The bottom of a frustrated band on an infinite decorated chain of three sites per cell

The operator cᵢ† puts a particle on site i. H is the sum of h over all shifts of the site numbers by multiples of 3. Enclose the lowest one-particle energy E₀ for
  (a) h = (−c₁†c₂ − c₁†c₄ − c₂†c₃ − c₃†c₄ + c₃†c₅ + h.c.) + c₃†c₃
  (b) h = (2c₁†c₂ − c₁†c₄ + c₂†c₃ + c₃†c₄ + 2c₃†c₅ + h.c.) + c₁†c₁ − c₂†c₂ + c₃†c₃
  (c) h = (2c₁†c₂ − c₁†c₄ + c₂†c₃ + c₃†c₄ − c₃†c₅ + h.c.) − c₁†c₁
  (d) h = (2c₁†c₂ − 2c₁†c₄ − 2c₂†c₃ + 2c₃†c₄ + 2c₃†c₅ + h.c.) − c₂†c₂

Bounds are rounded outwards (lower ones down, upper ones up). Percentages come from the rounded numbers as printed.

(a) For amplitudes that gain a phase z = exp(ik) per cell, H becomes
  [−z − z⁻¹, −1, −z⁻¹]
  [−1, 0, −1 + z⁻¹]
  [−z, −1 + z, 1]
Making every hopping negative can only lower E₀, as replacing ψ by |ψ| shows. The least ratio Hψ/ψ of any positive ψ is then a lower bound (Barta). With all hoppings negative and z = 1, (9, 6, 5) goes to (−29, −19, −16), so E₀ ≥ −29/9 ≥ −3.23.

With the true signs, and x = cos k in [−1, 1], the leading minors of H + 2.7 are
  −2x + 2.7 ≥ 0.7, least at x = 1
  −5.4x + 6.29 ≥ 0.89, least at x = 1
  −4x² − 12.58x + 17.173 ≥ 0.593, least at x = 1
The last is never negative and the others are positive, so by Sylvester's criterion E₀ ≥ −2.7. But det(H + 2.6) = −4x² − 11.52x + 14.936 is −0.584 at x = 1, so a level lies below −2.6.

Hence −2.7 ≤ E₀ ≤ −2.6, a gap of 3.4% of the upper bound's depth below the spectrum's mean (at 1/3). Numerically (uncertified) E₀ ≈ −2.6511, so the upper bound has 51% of the slack.

(b) Now H(z) is
  [1 − z − z⁻¹, 2, z⁻¹]
  [2, −1, 1 + 2z⁻¹]
  [z, 1 + 2z, 1]
With all hoppings negative and z = 1, (7, 9, 6) goes to (−31, −41, −28), so E₀ ≥ −14/3 ≥ −4.67.

With the true signs, the leading minors of H + 3.7 are
  −2x + 4.7 ≥ 2.7, least at x = 1
  −5.4x + 8.69 ≥ 3.29, least at x = 1
  8x² − 30.18x + 22.643 ≥ 0.463, least at x = 1
So E₀ ≥ −3.7. But det(H + 3.6) = 8x² − 28.32x + 19.016 is −1.304 at x = 1, so a level lies below −3.6.

Hence −3.7 ≤ E₀ ≤ −3.6, a gap of 2.5% of the upper bound's depth below the spectrum's mean (at 1/3). Numerically E₀ ≈ −3.6749, so the upper bound has 75% of the slack.

(c) Now H(z) is
  [−1 − z − z⁻¹, 2, z⁻¹]
  [2, 0, 1 − z⁻¹]
  [z, 1 − z, 0]
With all hoppings negative and z = 1, (8, 5, 4) goes to (−38, −24, −18), so E₀ ≥ −24/5 = −4.8.

With the true signs, the leading minors of H + 4.2 are
  −2x + 3.2 ≥ 1.2, least at x = 1
  −8.4x + 9.44 ≥ 1.04, least at x = 1
  −4x² − 20.88x + 25.048 ≥ 0.168, least at x = 1
So E₀ ≥ −4.2. But det(H + 4.1) = −4x² − 19.42x + 21.411 is −2.009 at x = 1, so a level lies below −4.1.

Hence −4.2 ≤ E₀ ≤ −4.1, a gap of 2.7% of the upper bound's depth below the spectrum's mean (at −1/3). Numerically E₀ ≈ −4.1926, so the upper bound has 93% of the slack.

(d) Now H(z) is
  [−2z − 2z⁻¹, 2, 2z⁻¹]
  [2, −1, −2 + 2z⁻¹]
  [2z, −2 + 2z, 0]
With all hoppings negative and z = 1, (8, 7, 6) goes to (−58, −47, −44), so E₀ ≥ −22/3 ≥ −7.34.

With the true signs, the leading minors of H + 5.6 are
  −4x + 5.6 ≥ 1.6, least at x = 1
  −18.4x + 21.76 ≥ 3.36, least at x = 1
  −32x² − 42.24x + 74.656 ≥ 0.416, least at x = 1
So E₀ ≥ −5.6. But det(H + 5.5) = −32x² − 39x + 68.125 is −2.875 at x = 1, so a level lies below −5.5.

Hence −5.6 ≤ E₀ ≤ −5.5, a gap of 1.9% of the upper bound's depth below the spectrum's mean (at −1/3). Numerically E₀ ≈ −5.5877, so the upper bound has 88% of the slack.